The low levels of LiH₅⁷⁺ as a centred square pyramid

Nucleus 1 (charge 3) is at (0,0,0); nuclei 2–5 (charge 1) are at height z = 0, 2.5 from the z axis, at azimuths 0°, 90°, 180° and 270°; nucleus 6 (charge 1) is at (0,0,3). They are held fixed. An electron in ℝ³, at distances r₁, …, r₆ from them, has H = −½Δ − 3/r₁ − 1/r₂ − … − 1/r₆ in atomic units. Which levels lie below −2.31125, and in what order?

Bounds are rounded outwards (lower ones down, upper ones up). Gaps come from the printed bounds, as does the estimate's percentage error, which is rounded down.

The point group C₄v makes the sites within {2–5} equivalent. Its 5 symmetry sectors are named here by a function that belongs to each, about the centroid, (s) being the invariant one and φ the azimuth; (x,y) is 2-fold. The second level of (s) is called 2(s). One s orbital on each of the 6 sites spans 3×(s), (x,y) and (x²−y²), and the 18 p orbitals span 4×(s), 5×(x,y), (xy), 2×(x²−y²) and (sin 4φ).

Charge 3 alone has shells at −9/2, −9/8 and −1/2, and the others add −1.93 at its site. First-order perturbation theory within each shell is uncertified, and its states needn't resemble the true ones. Matched to each sector's levels by rank, it puts 1(s) near −6.433, 2(s) near −3.070, 1(x,y) near −3.066, 3(s) near −2.853, 1(x²−y²) near −2.140 and 4(s) near −2.053.

By Birman–Schwinger, the levels below −(2.15)²/2 are as many as the eigenvalues above 2.15 of Σ ZᵢPᵢₙ/n, where Zᵢ is site i's charge and Pᵢₙ projects on its shell n of Sturmians (hydrogen orbitals with exponent 2.15) in the inner product of −½Δ + 2.31125. Past shell N, replacing 1/n by 0 can only lower that count, and by 1/(N+1) only raise it. The larger count is finite once 8/(N+1) < 2.15, from N = 3 on. Interval arithmetic gives these numbers of levels in each sector, and of states in all:
N | (s) | (x,y) | (x²−y²) | others | states | time
2 | ≥1 | ≥0 | ≥0 | ≥0 | ≥1 | 20 ms
3 | 1–12 | 0–8 | 0–4 | 0–3 | 1–35 | 50 ms
4 | 2–6 | 1–3 | 0–1 | 0–1 | 4–14 | 50 ms
6 | 3–5 | 1–2 | 0–1 | 0 | 5–10 | 90 ms
8 | 4 | 1 | 1 | 0 | 7 | 0.3 s
So exactly 7 states, not counting spin, lie below −2.31125.

Moving the exponent from 2.15 until a count changes encloses each level E.
level | N=4 (0.2 s) | N=8 (0.6 s) | N=12 (3.9 s) | functions | last gap/(−E)
1(s) | [−8.01, −4.82] | [−6.73, −6.04] | [−6.54, −6.28] | 612 | 4%
2(s) | [−3.59, −2.43] | [−3.21, −3.03] | [−3.151, −3.088] | 612 | 2%
3(s) | [−3.28, −2.17] | [−2.969, −2.880] | [−2.950, −2.924] | 612 | 0.9%
4(s) | [−2.97, −1.61] | [−2.457, −2.378] | [−2.435, −2.413] | 612 | 0.9%
1(x,y) | [−3.43, −2.34] | [−3.136, −3.090] | [−3.125, −3.113] | 972 | 0.4%
1(x²−y²) | [−3.08, −1.77] | [−2.617, −2.542] | [−2.597, −2.577] | 522 | 0.8%
Of 9 pairs of levels in different sectors, these columns order 2, 8 and 8. N = 12 proves 1(s) < (2(s), 1(x,y), overlapping) < 3(s) < 1(x²−y²) < 4(s).

The counts are also what Lehmann's method needs. If (H−λ)(H+2.31125) is negative on the span of m independent trial functions of a sector, the top m of its counted levels lie above λ. With Ritz's upper bounds, even-tempered s, p, d and f Gaussians of that symmetry give
1(s) in [−6.433866, −6.433769], 2(s) in [−3.12125, −3.12107], 3(s) in [−2.94074, −2.94053] and 4(s) in [−2.42733, −2.42634] (231 functions, 28 s);
1(x,y) in [−3.12172, −3.12155] (216 functions, 46 s).
Taking the better of each pair of bounds, 1(s) < 1(x,y) < 2(s) < 3(s) < 1(x²−y²) < 4(s).

The first excitation, to 1(x,y), costs between 3.31 and 3.32. The first-order estimate wrongly puts 2(s) below 1(x,y). The estimate −2.140 for 1(x²−y²) is at least 16% too high.

With all lengths times 0.5, N = 12 gives 1(s) in [−8.396, −8.329], 1(x,y) in [−4.7306, −4.7252], 2(s) in [−4.584, −4.564], 3(s) in [−4.196, −4.164], 1(x²−y²) in [−3.485, −3.474] and 4(s) in [−3.1689, −3.1615]. So these levels have the same order at both sizes.